A local energy with a node for a sextic single well

(a) A particle on the line has H = −d²/dx² + V with V = 2x⁶ + x (ħ²/2m = 1). E₀ < E₁ < … are its levels. Bound the excited level E₁.
(b) As in (a), with V = 4x⁶ + x.
(c) As in (a), with V = 9x⁶ + x.

Bounds are rounded outwards (lower ones down, upper ones up). Gaps and percentages come from the rounded numbers as printed.

(a) Let ξ = P exp(−∫W dx) have one node. States that vanish at ξ's node form a subspace of codimension one, on which Barta's argument works on each side, so E₁ ≥ inf U with U = Hξ/ξ = V + W′ − W² + (2WP′ − P″)/P. W is chosen to cancel the pole, and primes mean d/dx.

Take P = x + 1/8 and W = 2x + 1/4. Then
  2WP′ − P″ = 4x + 1/2 = 4(x + 1/8)
  V + W′ − W² = 2x⁶ − 4x² + 31/16
  U = 2x⁶ − 4x² + 95/16
  U − 11/3 = 2x⁶ − 4x² + 109/48 = 2x²(x² − 1)² + 4(x² − 3/4)² + 1/48 ≥ 0
so E₁ ≥ 11/3 > 3.66.

Upper bound. The eigenvalues of H on any two-dimensional subspace, its Ritz values, lie above E₀ and E₁ in turn. Take φ = e^(−4x²/3) and the orthogonal χ = xφ. Matrix elements are taken as (g, Hh) = ∫(g′h′ + Vgh). Averaging over the normalized φ², x is Gaussian with mean 0 and variance 3/16, so ⟨x⟩ = 0, ⟨x²⟩ = 3/16, ⟨x³⟩ = 0, ⟨x⁴⟩ = 27/256, ⟨x⁶⟩ = 405/4096, ⟨x⁷⟩ = 0 and ⟨x⁸⟩ = 8505/65536. Then
  (φ, Hφ) = ⟨2x⁶ + 64x²/9 + x⟩ = 405/2048 + 4/3 = 9407/6144
  (φ, Hχ) = ⟨2x⁷ + 64x³/9 + x² − 8x/3⟩ = 3/16
  (χ, Hχ) = ⟨2x⁸ + 64x⁴/9 + x³ − 16x²/3 + 1⟩ = 8505/32768 + 3/4 − 1 + 1 = 33081/32768
  ‖χ‖² = ⟨x²⟩ = 3/16
The Ritz values solve (E − 9407/6144)(E − 11027/2048) = 3/16, so E₀ ≤ 5311/1536 − √((11837/6144)² + 3/16) < 1.49 and E₁ ≤ 5311/1536 + √((11837/6144)² + 3/16) < 5.44.

So 3.66 ≤ E₁ ≤ 5.44, a gap of 46% of the spacing E₁ − E₀ (3.87). Numerically (uncertified) E₁ ≈ 5.166. On the same scale the lower bound misses it by 39%, and the upper by 7.1%.

(b) Take P = x + 1/8 and W = 2x + 1/4. Then
  2WP′ − P″ = 4x + 1/2 = 4(x + 1/8)
  V + W′ − W² = 4x⁶ − 4x² + 31/16
  U = 4x⁶ − 4x² + 95/16
  U − 35/8 = 4x⁶ − 4x² + 25/16 = 4x²(x² − 1/2)² + 4(x² − 5/8)² ≥ 0
so E₁ ≥ 35/8 > 4.37.

Upper bound. Take φ = e^(−3x²/2) and the orthogonal χ = xφ. Averaging over the normalized φ², x is Gaussian with mean 0 and variance 1/6, so ⟨x⟩ = 0, ⟨x²⟩ = 1/6, ⟨x³⟩ = 0, ⟨x⁴⟩ = 1/12, ⟨x⁶⟩ = 5/72, ⟨x⁷⟩ = 0 and ⟨x⁸⟩ = 35/432. Then
  (φ, Hφ) = ⟨4x⁶ + 9x² + x⟩ = 5/18 + 3/2 = 16/9
  (φ, Hχ) = ⟨4x⁷ + 9x³ + x² − 3x⟩ = 1/6
  (χ, Hχ) = ⟨4x⁸ + 9x⁴ + x³ − 6x² + 1⟩ = 35/108 + 3/4 − 1 + 1 = 29/27
  ‖χ‖² = ⟨x²⟩ = 1/6
The Ritz values solve (E − 16/9)(E − 58/9) = 1/6, so E₀ ≤ 37/9 − √((7/3)² + 1/6) = 37/9 − √202/6 < 1.75 and E₁ ≤ 37/9 + √((7/3)² + 1/6) = 37/9 + √202/6 < 6.48.

So 4.37 ≤ E₁ ≤ 6.48, a gap of 46% of the spacing E₁ − E₀ (4.57). Numerically (uncertified) E₁ ≈ 6.140. On the same scale the lower bound misses it by 39%, and the upper by 7.4%.

(c) Take P = x + 1/10 and W = 5x/2 + 1/4. Then
  2WP′ − P″ = 5x + 1/2 = 5(x + 1/10)
  V + W′ − W² = 9x⁶ − 25x²/4 − x/4 + 39/16
  U = 9x⁶ − 25x²/4 − x/4 + 119/16
  U − 21/4 = 9x⁶ − 25x²/4 − x/4 + 35/16 = (x − 7/10)²[9x²(x + 7/10)² + (441/50)(x + 7/10)² + 2461/35000] + (11367/70000)(x − 7/15)² ≥ 0
so E₁ ≥ 21/4 = 5.25.

Upper bound. Take φ = e^(−2x²) and the orthogonal χ = xφ. Averaging over the normalized φ², x is Gaussian with mean 0 and variance 1/8, so ⟨x⟩ = 0, ⟨x²⟩ = 1/8, ⟨x³⟩ = 0, ⟨x⁴⟩ = 3/64, ⟨x⁶⟩ = 15/512, ⟨x⁷⟩ = 0 and ⟨x⁸⟩ = 105/4096. Then
  (φ, Hφ) = ⟨9x⁶ + 16x² + x⟩ = 135/512 + 2 = 1159/512
  (φ, Hχ) = ⟨9x⁷ + 16x³ + x² − 4x⟩ = 1/8
  (χ, Hχ) = ⟨9x⁸ + 16x⁴ + x³ − 8x² + 1⟩ = 945/4096 + 3/4 − 1 + 1 = 4017/4096
  ‖χ‖² = ⟨x²⟩ = 1/8
The Ritz values solve (E − 1159/512)(E − 4017/512) = 1/8, so E₀ ≤ 647/128 − √((1429/512)² + 1/8) < 2.25 and E₁ ≤ 647/128 + √((1429/512)² + 1/8) < 7.87.

So 5.25 ≤ E₁ ≤ 7.87, a gap of 47% of the spacing E₁ − E₀ (5.57). Numerically (uncertified) E₁ ≈ 7.518. On the same scale the lower bound misses it by 41%, and the upper by 6.3%.